Ising model on the tetragonal lattice of chains, with J₁, J₂, J₃′ and h

The infinite tetragonal lattice of chains consists of the integer points (x, y, z), with metric R² = 3x² + 3y² + z². Each site has a spin σ = ±1, and H = Σ J σᵢσⱼ − Σ h σᵢ, counting each pair once, with couplings labelled by symmetry class.

class | R² | example | pairs per site
1 | 1 | (0,0,0) to (0,0,1) | 1
2 | 3 | (0,0,0) to (1,0,0) | 2
3′ | 4 | (0,0,0) to (0,0,2), Δz = ±2 | 1

Bound the ground-state energy per site, E₀, for (J₁, J₂, J₃′, h) = (2, 1, 1, 5), (4, −1, 1, 5), (3, −2, 3, 1), (−5, 1, 1, 1), (2, 1, 2, 3) and (−4, −2, 1, 1).

With spatial averages M = ⟨σ⟩ and C = ⟨σᵢσⱼ⟩, the energy per site is E = J₁C₁ + 2J₂C₂ + J₃′C₃′ − hM. An inequality that holds in every state of a small cluster can be averaged over all the cluster's symmetry images. That makes it a linear constraint on these moments in any configuration, periodic or not. Below, a, b, c, … are the values on a cluster's sites, in order, and brackets give the classes of their pairs. Each step adds a constraint that the last optimum violates, and minimizes E again. The steps were picked from a wider search, with the final certificate known.

For (2, 1, 1, 5), E = −5M + 2C₁ + 2C₂ + C₃′. Term by term, E ≥ −10 at the moments (M, C₁, C₂, C₃′) = (1, −1, −1, −1).
On the pair a (0,0,0), b (1,0,0) [in class 2], L₁ = ⟨(1−a)(1−b)⟩ = 1 − 2M + C₂ ≥ 0. It was −2 at the last optimum; now linear programming gives E ≥ −6 at (1, −1, 1, −1).
On (0,0,0), (0,0,2) [in class 3′], L₂ = ⟨(1−a)(1−b)⟩ = 1 − 2M + C₃′ ≥ 0. It was −2; now E ≥ −5 at (0, −1, −1, −1).
On the straight row a (0,0,0), b (0,0,1), c (0,0,2) [ab, bc in class 1; ac in 3′], ⟨(a+b+c)²⟩ = 3 + 4C₁ + 2C₃′ ≥ 1, as the sum is odd, so L₃ = 1 + 2C₁ + C₃′ ≥ 0. It was −2; now E ≥ −4 at (1, −1, 1, 1).
On (0,0,0), (0,0,1) [in class 1], L₄ = ⟨(1−a)(1−b)⟩ = 1 − 2M + C₁ ≥ 0. It was −2; now E ≥ −10/3 at (1/3, −1/3, −1/3, −1/3).
The certificate is E + 10/3 = 2L₁ + (1/6)L₂ + (5/6)L₃ + (1/3)L₄, in which no term is negative. From above, a search of periodic cells suggests σ = −1 only where x + y − z ≡ 0 mod 3 (3-site cell). Per cell 2 of 3, 4 of 6 and 2 of 3 pairs are antiparallel, which matches the optimum, so E₀ = −10/3.
Relative to the ordering energy (a uniformly random configuration’s energy minus this one’s), 10/3, the gap went 200%, 80%, 50%, 20%, 0, and dropping one constraint reopens it to 40% (L₁), 5.0% (L₂), 50% (L₃) or 20% (L₄). The simpler choice of σ = −1 only where x + y + z ≡ 0 mod 2 (2-site cell) has moments (0, −1, −1, 1), so the certificate's nonzero term is L₂ = 2, and it lies (1/6)·2 = 1/3 above the lower bound.

For (4, −1, 1, 5), E = −5M + 4C₁ − 2C₂ + C₃′. With L₁ to L₄, E ≥ −16/3 at (1/3, −1/3, 1, −1/3).
The certificate is E + 16/3 = (1/6)L₂ + (5/6)L₃ + (7/3)L₄ + 2(1 − C₂). Take σ = −1 only where z ≡ 0 mod 3 (3-site cell). Per cell 2 of 3, 0 of 6 and 2 of 3 pairs are antiparallel, which matches the optimum, so E₀ = −16/3.
Relative to the ordering energy, 16/3, dropping one constraint reopens the gap to 3.1% (L₂), 31% (L₃) or 88% (L₄). For general couplings the multipliers are (4J₃′ + h − 2J₁)/6 on L₂, (2J₁ + 2J₃′ − h)/6 on L₃, (J₁ − 2J₃′ + h)/3 on L₄ and −2J₂ on (1 − C₂). Varying h alone, the proof holds for 4 ≤ h ≤ 10. Below 4 the structure is beaten by σ = −1 only where z ≡ 0 mod 2 (2-site cell), with moments (0, −1, 1, 1). Above 10 it is beaten by σ = +1 everywhere, with moments (1, 1, 1, 1).

For (3, −2, 3, 1), E = −M + 3C₁ − 4C₂ + 3C₃′. With L₁ to L₄, E ≥ −7 at (0, 0, 1, −1).
The certificate is E + 7 = (1/2)L₂ + (3/2)L₃ + 4(1 − C₂) + (1 + C₃′). Take σ = −1 only where z ≡ 0, 1 mod 4 (4-site cell). Per cell 2 of 4, 0 of 8 and 4 of 4 pairs are antiparallel, which matches the optimum, so E₀ = −7.
Relative to the ordering energy, 7, dropping one constraint reopens the gap to 7.1% (L₂) or 43% (L₃). As C₁ = (1/2)L₃ − (1/2)(1 + C₃′), any configuration within ε of E₀ has −(1/2)ε ≤ C₁ ≤ (1/3)ε.

For (−5, 1, 1, 1), E = −M − 5C₁ + 2C₂ + C₃′. With L₁ to L₄, E ≥ −8 at (0, 1, −1, −1).
On the sites of L₃, (a−b+c)² ≥ 1 gives L₅ = 1 − 2C₁ + C₃′ ≥ 0. It was −2; now E ≥ −6 at (0, 1, −1, 1).
The certificate is E + 6 = (1/2)L₁ + L₅ + 3(1 − C₁) + (3/2)(1 + C₂). Take σ = −1 only where x + y ≡ 0 mod 2 (2-site cell). Per cell 0 of 2, 4 of 4 and 0 of 2 pairs are antiparallel, which matches the optimum, so E₀ = −6.
Relative to the ordering energy, 6, the gap went 33%, 0, and dropping one constraint reopens it to 17% (L₁) or 33% (L₅). For general couplings the multipliers are h/2 on L₁, J₃′ on L₅, −J₁ − 2J₃′ on (1 − C₁) and (4J₂ − h)/2 on (1 + C₂). Varying J₂ alone, the proof holds for J₂ ≥ 1/4. Below 1/4 the structure is beaten by σ = +1 everywhere, with moments (1, 1, 1, 1).

For (2, 1, 2, 3), E = −3M + 2C₁ + 2C₂ + 2C₃′. With L₁ to L₅, E ≥ −4 at (0, 0, −1, −1).
The certificate is E + 4 = (3/2)L₁ + L₃ + (1/2)(1 + C₂) + (1 + C₃′). Take σ = −1 only where 2x + 2y + z ≡ 0, 1 mod 4 (4-site cell). Per cell 2 of 4, 8 of 8 and 4 of 4 pairs are antiparallel, which matches the optimum, so E₀ = −4.
Relative to the ordering energy, 4, dropping one constraint reopens the gap to 8.3% (L₁) or 50% (L₃). The simpler choice of σ = −1 only where x + y − z ≡ 0 mod 3 (3-site cell) has moments (1/3, −1/3, −1/3, −1/3), so the certificate's nonzero terms are 1 + C₂ = 2/3 and 1 + C₃′ = 2/3, and it lies (1/2)·(2/3) + 2/3 = 1 above the lower bound.

For (−4, −2, 1, 1), E = −M − 4C₁ − 4C₂ + C₃′. With L₁ to L₅, E ≥ −8 at (1, 1, 1, 1).
The certificate is E + 8 = (1/2)L₂ + (1/2)L₅ + 3(1 − C₁) + 4(1 − C₂). Take σ = +1 everywhere. Per cell 0 of 1, 0 of 2 and 0 of 1 pairs are antiparallel, which matches the optimum, so E₀ = −8.
Relative to the ordering energy, 8, dropping one constraint reopens the gap to 13% (L₅). Dropping just L₂ costs nothing. As M = 1 − (1/2)L₂ + (1/2)L₅ − (1 − C₁), and M ≤ 1 always, any configuration within ε of E₀ has 1 − ε ≤ M ≤ 1.

The searches whose results were kept took 0.5 s.